An acceptor in a spherical valence band without spin–orbit coupling under uniaxial strain

The Luttinger parameters are γ₁ = 1 and γ₂ = γ₃ = 0.2. With spin-1 matrices J, in effective atomic units, H = 0.9p² − 0.6(p·J)² − 0.05J_z² − 1/r. Enclose E, the lowest level with F_z = L_z + J_z = 1 and odd parity, in the 3D continuum.

Bounds are rounded outwards (lower ones down, upper ones up), and each ε up to which W ≥ 0 is proved is rounded down. Gaps and percentages come from the printed numbers.

The bands' inverse masses are 0.6 and 1.8. At p = 0 the states J_z = 1, 0, −1 have energies −0.05, 0 and −0.05, so the lowest edge is E₀ = −0.05. The kinetic energy is ½p·Gp for a 9×9 matrix G, whose symmetric choice has eigenvalues 0 (×3), 1.2 (×5) and 3. The momenta commute, so 0.6iε_abc J_c can be added to G_ab for free, which makes them 0.6 (×8) and 4.2.

The kinetic energy is at least 0.3p², and the sector's lowest Coulomb level has n = 2, so E ≥ −1/(2·0.6·2²) − 0.05 ≥ −0.2584. From above, the trial function r e^(−λr) with nℓ, m, spin = 2p, 0, 1 has ⟨H⟩ = 0.42λ² − 0.5λ − 0.05, and λ = 0.6 gives E ≤ −0.1988.

To prove E ≥ ε, show that H − ε has no negative eigenvalue. For a share t of the kinetic energy, write H − ε = [t(p² + λ²)/2 − 1/r] + W. The bracket is diagonal in the Sturmians, which are Coulomb functions with the common exponent λ and ⟨1/r⟩ = 1. Its entries are tλn − 1, with n = radial nodes + ℓ + 1, so only the first few are negative. W is a sum of squares ‖Xψ‖². Projecting each Xψ on a few Sturmians can only lower it, and leaves a finite matrix (Bazley–Fox).

Take t = 0.59, λ = 0.85 and ε = −0.2632, so that W = ½p·(G − 0.59)p + diag(0.0000625, 0.0500625, 0.0000625). Drop the last term, which is positive. Let c₁ to c₉ be ψ's coefficients on (nℓ, m, spin) = (2p, 1, 0), (2p, 0, 1), (3p, 1, 0), (3p, 0, 1), (4p, 1, 0), (4p, 0, 1), (4f, 2, −1), (4f, 1, 0), (4f, 0, 1). The bracket is nonnegative on all others, and on these it gives
  0.003c₁² + 0.003c₂² + 0.5045c₃² + 0.5045c₄² + 1.006c₅² + 1.006c₆² + 1.006c₇² + 1.006c₈² + 1.006c₉².
Projected on n ≤ 3, the term in p·(G − t)p adds
  0.1776(c₁ + (45/47)c₂ + 0.007979c₃ − 0.3112c₅ − (9√10/94)c₆ + (45√3/47)c₇ − (18√15/47)c₈ + (27√10/94)c₉)²
  + 0.01479(c₂ − 0.09171c₃ + 0.09579c₄ − 0.05800c₅ − 0.2556c₆ + (45√3/92)c₇ − (9√15/46)c₈ + 0.4640c₉)²
  + 0.004114(c₃ + (3/95)c₄ + (√10/5)c₅ + 0.01997c₆ − (16√3/95)c₇ + 0.2609c₈ − 0.1598c₉)²
  + 0.004110(c₄ + (√10/5)c₆ − (8√3/49)c₇ + 0.2529c₈ − 0.1549c₉)²
  + 0.002125(c₅)²
  + 0.002125(c₆)²
  + 0.01678(c₇ − (32√5/129)c₈ + (8√30/129)c₉)²
  + 0.009538(c₈ − 0.2031c₉)²
  + 0.007168(c₉)².
The sum has the diagonal 0.181, 0.181, 0.509, 0.509, 1.03, 1.03, 1.52, 1.42, 1.17. Eliminating c₉ down to c₁ gives the pivots 1.17, 1.37, 1.34, 1.02, 1.02, 0.509, 0.509, 0.092, 0.020. With no negative pivots, E ≥ −0.2632.

Now every square is projected on n ≤ N + 1 and ℓ ≤ max ℓ + 1. The upper bound is Rayleigh–Ritz's on n ≤ N, with its own λ, and both are checked in interval arithmetic.
N | max ℓ | functions | λ | t | lower | upper | gap/binding | seconds, given λ
2 | 1 | 2 | 0.8 | 0.598 | −0.24258 | −0.2369 | 0.030 | 0.08
3 | 2 | 4 | 0.8 | 0.598 | −0.24221 | −0.2384 | 0.020 | 0.07
4 | 3 | 9 | 0.8 | 0.598 | −0.242049 | −0.24187 | 9.3e-4 | 0.07
6 | 5 | 22 | 0.8 | 0.598 | −0.242012 | −0.241987 | 1.3e-4 | 0.1
8 | 6 | 38 | 0.8 | 0.598 | −0.2420037 | −0.2419983 | 2.8e-5 | 0.1
11 | 7 | 74 | 0.8 | 0.598 | −0.2420009 | −0.24199961 | 6.7e-6 | 0.1
15 | 8 | 118 | 0.8 | 0.598 | −0.24200014 | −0.241999831 | 1.6e-6 | 0.2
21 | 9 | 220 | 0.8 | 0.598 | −0.241999924 | −0.241999861 | 3.3e-7 | 0.3
The binding energy obeys 0.191999861 ≤ E₀ − E ≤ 0.191999924, and relative gaps use its lower end. The earlier lower bounds fall short of the best upper one by 8.5% (heaviest mass) and 11% (the worked projection).

At N = 8 and λ = 0.8, a small t leaves more Sturmians with tλn < 1, and a large t makes W ≥ 0 fail sooner:
t | 1/(tλ) | W ≥ 0 is proved up to ε = | lower
0.06 | 20.8 | −0.0692 | none found
0.1 | 12.5 | −0.0820 | none found
0.3 | 4.17 | −0.1460 | −0.24219
0.59 | 2.12 | −0.2388 | −0.2420066
0.598 | 2.09 | −0.2414 | −0.2420037

The best Ritz function's moments (uncertified), with the first trial's in brackets, are ⟨1/r⟩ ≈ 0.403 (0.300), ⟨r⟩ ≈ 3.13 (4.17), ⟨p²⟩ ≈ 0.662 (0.360), ⟨J_z⟩ ≈ 0.791 (1.00) and ⟨J_z²⟩ ≈ 0.807 (1.00). The weights of ℓ = 1, 3 and 5 are 0.98552, 0.01447 and 1.0e-5.

Other levels, bounded the same way:
sector | level | lower | upper | level − E ≥ | ≤
F_z = 1, even | 1 | −0.68304 | −0.68299 | −0.44105 | −0.44099
F_z = 0, even | 1 | −0.63666 | −0.63661 | −0.39467 | −0.39461
F_z = 0, odd | 1 | −0.25834 | −0.25833 | −0.01635 | −0.01633

The sector's lowest level of H + gJ_z² is concave in g, and its slope is the mean ⟨J_z²⟩. So the chords between lower bounds at ±g and E ≤ −0.241999861 enclose that mean.
g | lower at g | lower at −g | mean ≥ | ≤
0.01 | −0.234124957 | −0.250243106 | 0.787 | 0.825
0.002 | −0.240392610 | −0.243621947 | 0.8036 | 0.8111
0.0002 | −0.241838521 | −0.242161515 | 0.8067 | 0.8083